Three-index conditions on a few orbitals: HNS⁻, (7e, 6o)

The model geometry is Cs, with these bond lengths in Å: N–S 1.69; N–H 1.04. Angle: H–N–S 104°. H is the Coulomb Hamiltonian of 7 electrons in the 6 natural orbitals of a ²A″ CASSCF/cc-pVDZ solution, with 9 inner orbitals (8 a′, 1 a″) kept full. This finite model is defined by its integrals in double precision, and its lower bounds say nothing about the continuum.

Orbitals (Cs labels; main atomic weights):
1 (a″): π(N–S); S 3p 70%, N 2p 29%
2 (a′): σ(N–H); N 2p 55%, H 1s 40%
3 (a′): σ(N–S); N 2p 52%, S 3p 43%
4 (a″): π*(N–S); N 2p 69%, S 3p 29%
5 (a′): σ*(N–S); S 3p 48%, N 2p 31%
6 (a′): σ*(N–H); H 1s 54%, N 2p 33%

The determinant Φ with occupations |222100⟩ and unpaired spins up lies at −452.5007 hartree. E is H's lowest doublet eigenvalue, in millihartree (mEh) from there, and −E will be called the correlation energy. On which orbitals must T1 and T2′ be imposed to mend the DQG lower bound?

Energy bounds are rounded outwards (lower ones down, upper ones up). The gaps and percentages that follow come from the printed numbers.

⟨H⟩ is linear in the one- and two-electron density matrices (the moments), so its minimum under conditions that every state obeys is a lower bound, here certified in interval arithmetic. The minimizing moments are called the optimum. With annihilators a, occupations n = a†a and their total N, ⟨B†B⟩ ≥ 0 for any linear combination B of monomials aa (D), a†a† (Q) or a†a (G). For aaa (T1) or a†aa (T2), the three-electron terms cancel in ⟨B†B + BB†⟩ ≥ 0. T2′ is ⟨B†B + CC†⟩ ≥ 0, where C is of type a†aa and B adds single annihilators to it. With S_z = S = 1/2, the sum rules are ⟨X(N↑ − 4)⟩ = ⟨X(N↓ − 3)⟩ = ⟨XS₊⟩ = 0 for X = 1 or a†a.

Full CI (102 ²A″ functions) gives a state Ψ with the leading weights |222100⟩ 0.958, |121210⟩ 0.014, |220120⟩ 0.0092, |202102⟩ 0.0090, |211111⟩ 0.0032, |112201⟩ 0.0014 and occupations 1.983, 1.973, 1.961, 1.016, 0.040, 0.027. Ψ proves E ≤ −65.2203 and is numerically exact, so a lower bound's gap to that is its own slack. DQG gives E ≥ −68.15 in 0.2 s, a gap of 2.9297 mEh, or 4.5% of the correlation energy.

Restricted to k orbitals, T1 and T2′ are matrices with one row for each operator, or C(2k,3) + 2k C(2k,2) + 2k rows. The DQG optimum, with (uncertified) occupations 1.980, 1.971, 1.957, 1.018, 0.044, 0.029, violates them by over 10⁻⁵ on 1 of the 15 pairs, 10 of the 20 triples and 15 of the 15 quadruples of orbitals. An eigenvalue is the least value of a condition's mean square over B with coefficients of norm 1. Each line below adds the conditions on one of the most violated sets to DQG, or on all sets of a size at once, as separate matrices.
orbitals | rows | lowest eigenvalue | E ≥ | DQG gap closed
{1,4} | 32 | −0.00024 | −68.14 | 0.3%
{3,5,6} | 116 | −0.00088 | −68.12 | 1.0%
{2,3,5} | 116 | −0.00084 | −68.10 | 1.7%
{2,5,6} | 116 | −0.00079 | −68.04 | 3.8%
{2,3,5,6} | 288 | −0.0049 | −66.718 | 49%
{1,2,4,6} | 288 | −0.0017 | −67.95 | 6.8%
{1,2,3,5} | 288 | −0.0012 | −67.96 | 6.5%
{3,4,5,6} | 288 | −0.0011 | −68.06 | 3.1%
all pairs | 480 | – | −68.14 | 0.3%
all triples | 2320 | – | −67.89 | 8.9%
all quadruples | 4320 | – | −66.577 | 54%

Now grow the best of those quadruples, 2 [σ(N–H)], 3 [σ(N–S)], 5 [σ*(N–S)] and 6 [σ*(N–H)], by adding each time the orbital that exposes the lowest eigenvalue. The DQG optimum violates T1 on the set. Take B₁ = a₅↓a₅↑a₃↑ and B₂ = a₆↑a₅↑a₂↓ (braces are anticommutators).
rounded mean of | Ψ | DQG
{B₁†, B₁} = n₃↑n₅↑n₅↓ + (1−n₃↑)(1−n₅↑)(1−n₅↓) = 1 − n₃↑ − n₅↑ − n₅↓ + n₃↑n₅↑ + n₃↑n₅↓ + n₅↑n₅↓ | 0.0011 | 0.0013
{B₂†, B₂} = n₂↓n₅↑n₆↑ + (1−n₂↓)(1−n₅↑)(1−n₆↑) | 0.0016 | 0.0010
{B₁†, B₂} = [n₅↑ + (1−n₅↑)]a†₃↑a†₅↓a₆↑a₂↓ = a†₃↑a†₅↓a₆↑a₂↓ | 0.0004 | 0.0025
In the last column the cross term's size exceeds the Cauchy–Schwarz limit √(0.0013×0.0010) = 0.0011. For B = B₁ − B₂, ⟨B†B + BB†⟩ = 0.0013 + 0.0010 − 2×0.0025 = −0.0027, against 0.0019 in Ψ.
The DQG optimum violates T2′ on the set. Take B₁ = a†₆↓a₆↑a₅↑ and B₂ = a†₃↓a₆↑a₂↑.
rounded mean of | Ψ | DQG
{B₁†, B₁} = n₅↑n₆↑(1−n₆↓) + (1−n₅↑)(1−n₆↑)n₆↓ = n₆↓ + n₅↑n₆↑ − n₅↑n₆↓ − n₆↑n₆↓ | 0.0017 | 0.0012
{B₂†, B₂} = n₂↑(1−n₃↓)n₆↑ + (1−n₂↑)n₃↓(1−n₆↑) | 0.0007 | 0.0011
{B₁†, B₂} = [n₆↑ + (1−n₆↑)]a†₃↓a†₅↑a₆↓a₂↑ = a†₃↓a†₅↑a₆↓a₂↑ | 0.0005 | 0.0025
In the last column the cross term's size exceeds the Cauchy–Schwarz limit √(0.0012×0.0011) = 0.0011. For B = B₁ − B₂, ⟨B†B + BB†⟩ = 0.0012 + 0.0011 − 2×0.0025 = −0.0027, against 0.0014 in Ψ. With 288 rows on {2,3,5,6} (0.4 s), E ≥ −66.718: 49% of the DQG gap is closed.

Adding orbital 1 or 4 would expose an eigenvalue of −0.00047 or −0.00043, so 1 [π(N–S)] is next. The previous optimum violates T1 on the enlarged set. Take B₁ = a₃↓a₁↓a₁↑, B₂ = a₅↓a₅↑a₂↓ and B₃ = a₅↓a₅↑a₃↓, with {B₁†, B₂} = 0.
rounded mean of | Ψ | optimum
{B₁†, B₁} = n₁↑n₁↓n₃↓ + (1−n₁↑)(1−n₁↓)(1−n₃↓) = 1 − n₁↑ − n₁↓ − n₃↓ + n₁↑n₁↓ + n₁↑n₃↓ + n₁↓n₃↓ | 0.97078 | 0.96912
{B₂†, B₂} = n₂↓n₅↑n₅↓ + (1−n₂↓)(1−n₅↑)(1−n₅↓) | 0.02039 | 0.02138
{B₃†, B₃} = n₃↓n₅↑n₅↓ + (1−n₃↓)(1−n₅↑)(1−n₅↓) | 0.00111 | 0.00105
{B₁†, B₃} = [n₃↓ + (1−n₃↓)]a†₁↑a†₁↓a₅↓a₅↑ = a†₁↑a†₁↓a₅↓a₅↑ | −0.01924 | −0.02461
{B₂†, B₃} = [n₅↑n₅↓ − (1−n₅↑)(1−n₅↓)]a†₂↓a₃↓ = −(1 − n₅↑ − n₅↓)a†₂↓a₃↓ | −0.00328 | −0.00359
For B = B₁ + 5B₂ + 30B₃, the last column gives ⟨B†B + BB†⟩ = 0.96912 + 25×0.02138 + 900×0.00105 − 60×0.02461 − 300×0.00359 = −0.10498, against 0.34113 in Ψ.
The previous optimum violates T2′ on the enlarged set. Take B₁ = a†₁↑a₆↓a₅↓, B₂ = a†₁↑a₆↓a₃↓, B₃ = a†₃↑a₂↓a₁↓ and B₄ = a†₁↑a₃↓a₂↓, with {B₁†, B₃} = {B₂†, B₃} = 0.
rounded mean of | Ψ | optimum
{B₁†, B₁} = (1−n₁↑)n₅↓n₆↓ + n₁↑(1−n₅↓)(1−n₆↓) = n₁↑ − n₁↑n₅↓ − n₁↑n₆↓ + n₅↓n₆↓ | 0.969066 | 0.967267
{B₂†, B₂} = (1−n₁↑)n₃↓n₆↓ + n₁↑(1−n₃↓)(1−n₆↓) | 0.017177 | 0.018540
{B₃†, B₃} = n₁↓n₂↓(1−n₃↑) + (1−n₁↓)(1−n₂↓)n₃↑ | 0.010654 | 0.012139
{B₄†, B₄} = (1−n₁↑)n₂↓n₃↓ + n₁↑(1−n₂↓)(1−n₃↓) | 0.001277 | 0.001186
{B₁†, B₂} = [(1−n₁↑)n₆↓ − n₁↑(1−n₆↓)]a†₅↓a₃↓ = −(n₁↑ − n₆↓)a†₅↓a₃↓ | −0.013041 | −0.014026
{B₁†, B₄} = [(1−n₁↑) + n₁↑]a†₅↓a†₆↓a₃↓a₂↓ = a†₅↓a†₆↓a₃↓a₂↓ | 0.023364 | 0.024469
{B₂†, B₄} = −[(1−n₁↑)n₃↓ − n₁↑(1−n₃↓)]a†₆↓a₂↓ = (n₁↑ − n₃↓)a†₆↓a₂↓ | 0.000219 | 0.000547
{B₃†, B₄} = [n₂↓ + (1−n₂↓)]a†₁↑a†₁↓a₃↓a₃↑ = a†₁↑a†₁↓a₃↓a₃↑ | 0.001936 | 0.002582
For B = B₁ + 2B₂ + 7B₃ − 35B₄, the last column gives ⟨B†B + BB†⟩ = 0.967267 + 4×0.018540 + 49×0.012139 + 1225×0.001186 − 4×0.014026 − 70×0.024469 − 140×0.000547 − 490×0.002582 = −0.021606, against 0.457201 in Ψ. With 580 rows on {1,2,3,5,6} (0.7 s), E ≥ −66.526: 55% of the DQG gap is closed.

Orbital 4 [π*(N–S)] comes last. The previous optimum violates T1 on the enlarged set. Take B₁ = a₆↓a₆↑a₁↓, B₂ = a₆↑a₄↓a₂↓ and B₃ = a₄↓a₄↑a₁↓.
rounded mean of | Ψ | optimum
{B₁†, B₁} = n₁↓n₆↑n₆↓ + (1−n₁↓)(1−n₆↑)(1−n₆↓) = 1 − n₁↓ − n₆↑ − n₆↓ + n₁↓n₆↑ + n₁↓n₆↓ + n₆↑n₆↓ | 0.02433 | 0.02439
{B₂†, B₂} = n₂↓n₄↓n₆↑ + (1−n₂↓)(1−n₄↓)(1−n₆↑) | 0.00343 | 0.00363
{B₃†, B₃} = n₁↓n₄↑n₄↓ + (1−n₁↓)(1−n₄↑)(1−n₄↓) | 0.00037 | 0.00025
{B₁†, B₂} = −[n₆↑ + (1−n₆↑)]a†₁↓a†₆↓a₄↓a₂↓ = −a†₁↓a†₆↓a₄↓a₂↓ | −0.00788 | −0.00843
{B₁†, B₃} = [n₁↓ + (1−n₁↓)]a†₆↑a†₆↓a₄↓a₄↑ = a†₆↑a†₆↓a₄↓a₄↑ | −0.00014 | −0.00055
{B₂†, B₃} = −[n₄↓ + (1−n₄↓)]a†₂↓a†₆↑a₄↑a₁↓ = −a†₂↓a†₆↑a₄↑a₁↓ | −0.00003 | −0.00056
For B = B₁ + 2B₂ + 3B₃, the last column gives ⟨B†B + BB†⟩ = 0.02439 + 4×0.00363 + 9×0.00025 − 4×0.00843 − 6×0.00055 − 12×0.00056 = −0.00258, against 0.00866 in Ψ.
The previous optimum violates T2′ on the enlarged set. Take B₁ = a†₃↑a₅↓a₁↓ and B₂ = a†₁↑a₄↓a₁↓.
rounded mean of | Ψ | optimum
{B₁†, B₁} = n₁↓(1−n₃↑)n₅↓ + (1−n₁↓)n₃↑(1−n₅↓) = n₃↑ − n₁↓n₃↑ + n₁↓n₅↓ − n₃↑n₅↓ | 0.01124 | 0.01206
{B₂†, B₂} = (1−n₁↑)n₁↓n₄↓ + n₁↑(1−n₁↓)(1−n₄↓) | 0.00037 | 0.00001
{B₁†, B₂} = −[n₁↓ + (1−n₁↓)]a†₁↑a†₅↓a₄↓a₃↑ = −a†₁↑a†₅↓a₄↓a₃↑ | −0.00147 | −0.00159
In the last column the cross term's size exceeds the Cauchy–Schwarz limit √(0.01206×0.00001) = 0.00035. For B = B₁ + 5B₂, ⟨B†B + BB†⟩ = 0.01206 + 25×0.00001 − 10×0.00159 = −0.00359, against 0.00579 in Ψ. With 1,024 rows on {1,2,3,4,5,6} (2.0 s), E ≥ −65.4176: 93% of the DQG gap is closed, and 0.1973 mEh (0.30% of the correlation energy) is left.

Leaving one orbital out loses part of the full gain, from DQG to T1 and T2′ on all orbitals:
orbital | occupation in Ψ | E ≥ | share of the full gain lost
1 [π(N–S)] | 1.983 | −66.553 | 42%
2 [σ(N–H)] | 1.973 | −67.72 | 84%
3 [σ(N–S)] | 1.961 | −67.42 | 73%
4 [π*(N–S)] | 1.016 | −66.526 | 41%
5 [σ*(N–S)] | 0.040 | −67.48 | 75%
6 [σ*(N–H)] | 0.027 | −67.71 | 84%

So 4 of the 6 orbitals, with 28% of the rows, bring 52% of what all 6 gain.